Density-matrix bounds for the dicyanamide ion (C₂N₃⁻) as the C1–N2 bond stretches, (8e, 8o)

The model geometry is planar C2v, with these bond lengths in Å: C1–N1, C2–N3 1.16; C1–N2, C2–N2 1.26. Angles: N1–C1–N2 180°, N2–C2–N3 180°, C2–N2–C1 141°. From there C1–N2 is set to r = 1.1, 1.26, 1.5, 1.8, 2.1, 2.5 and 3.1 Å, the pieces moving rigidly. At each point H is the Coulomb Hamiltonian of 8 electrons in the 8 natural orbitals of a ¹A′ CASSCF/cc-pVDZ solution, with 13 inner orbitals (11 a′, 2 a″) kept full. This finite model is defined by its integrals in double precision, and its lower bounds say nothing about the continuum.

Orbitals at 1.26 Å (Cs labels; main atomic weights):
1 (a′): σ(C1–N2); N2 2p 46%, C1 2s 22%, C1 2p 19%
2 (a′): σ(C1–N1); N1 2p 55%, C1 2p 23%
3 (a″): π(C1–N1); N1 2p 61%, C1 2p 36%
4 (a′): in-plane π(C1–N1); N1 2p 59%, C1 2p 38%
5 (a′): in-plane π*(C1–N1); C1 2p 51%, N1 2p 40%
6 (a″): π*(C1–N1); C1 2p 50%, N1 2p 38%
7 (a′): σ*(C1–N1, C1–N2); C1 2s 51%, N1 2p 21%
8 (a′): σ*(C1–N1, C1–N2); C1 2p 41%, N2 2s 19%, N2 2p 16%

E(r) is H's lowest singlet eigenvalue, in millihartree (mEh) from −239.104 hartree. The correlation energy will mean its depth below the restricted Hartree–Fock solution of H that is reached from Φ, the closed-shell determinant of these orbitals with most weight in that state. How do the lower bounds hold up along this path, and do MP2 or coupled cluster fall below them?

Energy bounds are rounded outwards (lower ones down, upper ones up), and MP2, CCSD and CCSD(T) energies towards E. The bounds' gaps, and the percentages that follow, come from the printed numbers.

⟨H⟩ is linear in the one- and two-electron density matrices (the moments), so its minimum under conditions that every state obeys is a lower bound, here certified in interval arithmetic. The minimizing moments are called the optimum. With annihilators a, occupations n = a†a and their total N, ⟨B†B⟩ ≥ 0 for any linear combination B of monomials aa (D), a†a† (Q) or a†a (G). For aaa (T1) or a†aa (T2), the three-electron terms cancel in ⟨B†B + BB†⟩ ≥ 0. The moments are spin-invariant, and obey the sum rules ⟨X(N − 8)⟩ = ⟨XS_z⟩ = 0 for X = 1 or a†a.

Full CI gives the trial state Ψ (¹A′), which is numerically exact, so the gaps below are the lower bounds' own slack.
r | natural occupations | weight of Φ | correlation energy | E ≤
1.1 Å | 1.99 1.98 1.96 1.95 0.05 0.04 0.02 0.00 | 0.95 | 115 | −52.987
1.26 Å | 1.99 1.98 1.95 1.95 0.05 0.05 0.02 0.01 | 0.94 | 126 | −125.827
1.5 Å | 1.98 1.97 1.95 1.94 0.06 0.05 0.03 0.01 | 0.92 | 143 | −104.292
1.8 Å | 1.98 1.94 1.94 1.91 0.09 0.06 0.06 0.02 | 0.89 | 164 | −40.316
2.1 Å | 1.98 1.94 1.93 1.80 0.20 0.07 0.07 0.02 | 0.84 | 180 | −7.285
2.5 Å | 1.98 1.93 1.93 1.65 0.35 0.07 0.07 0.02 | 0.76 | 195 | 12.917
3.1 Å | 1.98 1.93 1.93 1.36 0.65 0.07 0.07 0.02 | 0.62 | 226 | 31.116

Lower bounds, with each gap as a share of the correlation energy:
r | DQ | DQG | DQG+T1 | DQG+T1+T2
1.1 Å | −576 (455%) | −60.50 (6.5%) | −56.56 (3.1%) | −53.503 (0.45%)
1.26 Å | −706 (460%) | −135.66 (7.8%) | −129.97 (3.3%) | −126.452 (0.50%)
1.5 Å | −788 (478%) | −117.01 (8.9%) | −109.31 (3.5%) | −105.096 (0.56%)
1.8 Å | −859 (499%) | −57.12 (10%) | −46.73 (3.9%) | −41.394 (0.66%)
2.1 Å | −913 (503%) | −27.6 (11%) | −14.80 (4.2%) | −8.561 (0.71%)
2.5 Å | −967 (503%) | −9.8 (12%) | 4.59 (4.3%) | 11.502 (0.73%)
3.1 Å | −1006 (459%) | 5.8 (11%) | 21.69 (4.2%) | 29.507 (0.71%)
mean seconds | 0.3 | 0.4 | 0.9 | 6.8

Next is the DQG optimum, uncertified. An eigenvalue is the least value of a condition's mean square over B with coefficients of norm 1 (– if above −10⁻⁵).
r | DQG gap | largest difference from Ψ's occupations | T1 eigenvalue | T2 eigenvalue | gap closed by T1
1.1 Å | 7.513 | 0.0045 | −0.0037 | −0.0047 | 52%
1.26 Å | 9.833 | 0.0056 | −0.0049 | −0.0063 | 58%
1.5 Å | 12.718 | 0.0082 | −0.0067 | −0.0094 | 61%
1.8 Å | 16.804 | 0.011 | −0.011 | −0.014 | 62%
2.1 Å | 20.315 | 0.017 | −0.014 | −0.019 | 63%
2.5 Å | 22.717 | 0.028 | −0.018 | −0.023 | 63%
3.1 Å | 25.316 | 0.047 | −0.023 | −0.028 | 63%

At 1.26 Å, Ψ has the leading weights |22220000⟩ 0.938, |22111100⟩ 0.015, |22202000⟩ 0.012 (digits are occupations of that point's natural orbitals, in order). The DQG optimum violates T1, for example on orbitals 1 [σ(C1–N2)], 5 [in-plane π*(C1–N1)] and 7, 8 [σ*(C1–N1, C1–N2)]. Take B₁ = a₇↑a₅↑a₁↓ and B₂ = a₈↑a₅↑a₁↓ (braces are anticommutators).
rounded mean of | Ψ | DQG
{B₁†, B₁} = n₁↓n₅↑n₇↑ + (1−n₁↓)(1−n₅↑)(1−n₇↑) = 1 − n₁↓ − n₅↑ − n₇↑ + n₁↓n₅↑ + n₁↓n₇↑ + n₅↑n₇↑ | 0.0042 | 0.0022
{B₂†, B₂} = n₁↓n₅↑n₈↑ + (1−n₁↓)(1−n₅↑)(1−n₈↑) | 0.0020 | −0.0003
{B₁†, B₂} = [n₁↓n₅↑ − (1−n₁↓)(1−n₅↑)]a†₇↑a₈↑ = −(1 − n₁↓ − n₅↑)a†₇↑a₈↑ | −0.0023 | −0.0019
The last column's −0.0003 for B₂ is already impossible, and the cross term makes it worse. For B = B₁ + B₂, ⟨B†B + BB†⟩ = 0.0022 − 0.0003 − 2×0.0019 = −0.0019, against 0.0016 in Ψ. Alone, this 2×2 block gives E ≥ −135.61, closing 0.5% of the gap.

That optimum also violates T2, for example on orbitals 1 [σ(C1–N2)], 3 [π(C1–N1)] and 7, 8 [σ*(C1–N1, C1–N2)]. Take B₁ = a†₃↓a₇↓a₁↑ and B₂ = a†₃↓a₈↓a₁↑.
rounded mean of | Ψ | DQG
{B₁†, B₁} = n₁↑(1−n₃↓)n₇↓ + (1−n₁↑)n₃↓(1−n₇↓) = n₃↓ − n₁↑n₃↓ + n₁↑n₇↓ − n₃↓n₇↓ | 0.0050 | 0.0034
{B₂†, B₂} = n₁↑(1−n₃↓)n₈↓ + (1−n₁↑)n₃↓(1−n₈↓) | 0.0021 | −0.0002
{B₁†, B₂} = [n₁↑(1−n₃↓) − (1−n₁↑)n₃↓]a†₇↓a₈↓ = (n₁↑ − n₃↓)a†₇↓a₈↓ | −0.0023 | −0.0018
The last column's −0.0002 for B₂ is already impossible, and the cross term makes it worse. For B = B₁ + 2B₂, ⟨B†B + BB†⟩ = 0.0034 − 4×0.0002 − 4×0.0018 = −0.0046, against 0.0042 in Ψ. Alone, this 2×2 block gives E ≥ −135.64, closing 0.2% of the gap.

At 3.1 Å, where the DQG gap is largest in mEh, Ψ has the leading weights |22220000⟩ 0.622, |22202000⟩ 0.288, |21120110⟩ 0.012. The DQG optimum violates T1, for example on orbitals 3 [in-plane π(C1–N1)] and 6 [in-plane π*(C1–N1)]. For B = a₆↑a₃↓a₃↑, {B†, B} = n₃↑n₃↓n₆↑ + (1−n₃↑)(1−n₃↓)(1−n₆↑) = 1 − n₃↑ − n₃↓ − n₆↑ + n₃↑n₃↓ + n₃↑n₆↑ + n₃↓n₆↑ has the mean 0.001 in Ψ, but −0.008 in that optimum. Alone, this inequality gives E ≥ 6.0, closing 0.8% of the gap.

That optimum also violates T2, for example on orbitals 3 [in-plane π(C1–N1)], 4 [σ(C1–N2)] and 5 [σ*(C1–N2)]. For B = a†₃↓a₅↑a₄↑, {B†, B} = (1−n₃↓)n₄↑n₅↑ + n₃↓(1−n₄↑)(1−n₅↑) = n₃↓ − n₃↓n₄↑ − n₃↓n₅↑ + n₄↑n₅↑ has the mean 0.006 in Ψ, but −0.006 in that optimum. Alone, this inequality gains next to nothing.

MP2, CCSD (iterated from the CISD amplitudes) and CCSD(T) are floating-point values for the same H, on the restricted Hartree–Fock solution that Φ relaxes to. A value below a lower bound is marked with the first rung that shows it. A ? means that the printed bounds do not decide. Unmarked values lie above E.
r | HOMO–LUMO gap (hartree) | MP2 | CCSD | CCSD(T)
1.1 Å | 0.88 | −46.3 | −51.89 | −52.12
1.26 Å | 0.87 | −117.6 | −124.54 | −124.80
1.5 Å | 0.86 | −92.8 | −102.62 | −103.05
1.8 Å | 0.67 | −21.7 | −38.0 | −38.92
2.1 Å | 0.48 | 20.5 | −3.7 | −6.12
2.5 Å | 0.35 | 50.2 | 18.5 | 12.30 ?
3.1 Å | 0.24 | 87.8 | 40.2 | 14.5 < DQG+T1
CCSD(T) is below this H's exact energy at 3.1 Å, by at least 29.507 − 14.5 = 15.007 mEh (6.6% of the correlation energy).

One point's lower bound and another's upper bound enclose E(3.1 Å) − E(1.26 Å), which the trial energies put at 156.943.
conditions | at least | at most | width over that
DQG | 5.8 − (−125.827) = 131.627 | 31.116 − (−135.66) = 166.776 | 22%
DQG+T1 | 21.69 − (−125.827) = 147.517 | 31.116 − (−129.97) = 161.086 | 8.6%
DQG+T1+T2 | 29.507 − (−125.827) = 155.334 | 31.116 − (−126.452) = 157.568 | 1.4%
DQG proves that 1.26 Å is the lowest of these points in this orbital space, whereas DQ cannot rule out 1.1 Å, 1.5 Å, 1.8 Å, 2.1 Å, 2.5 Å or 3.1 Å.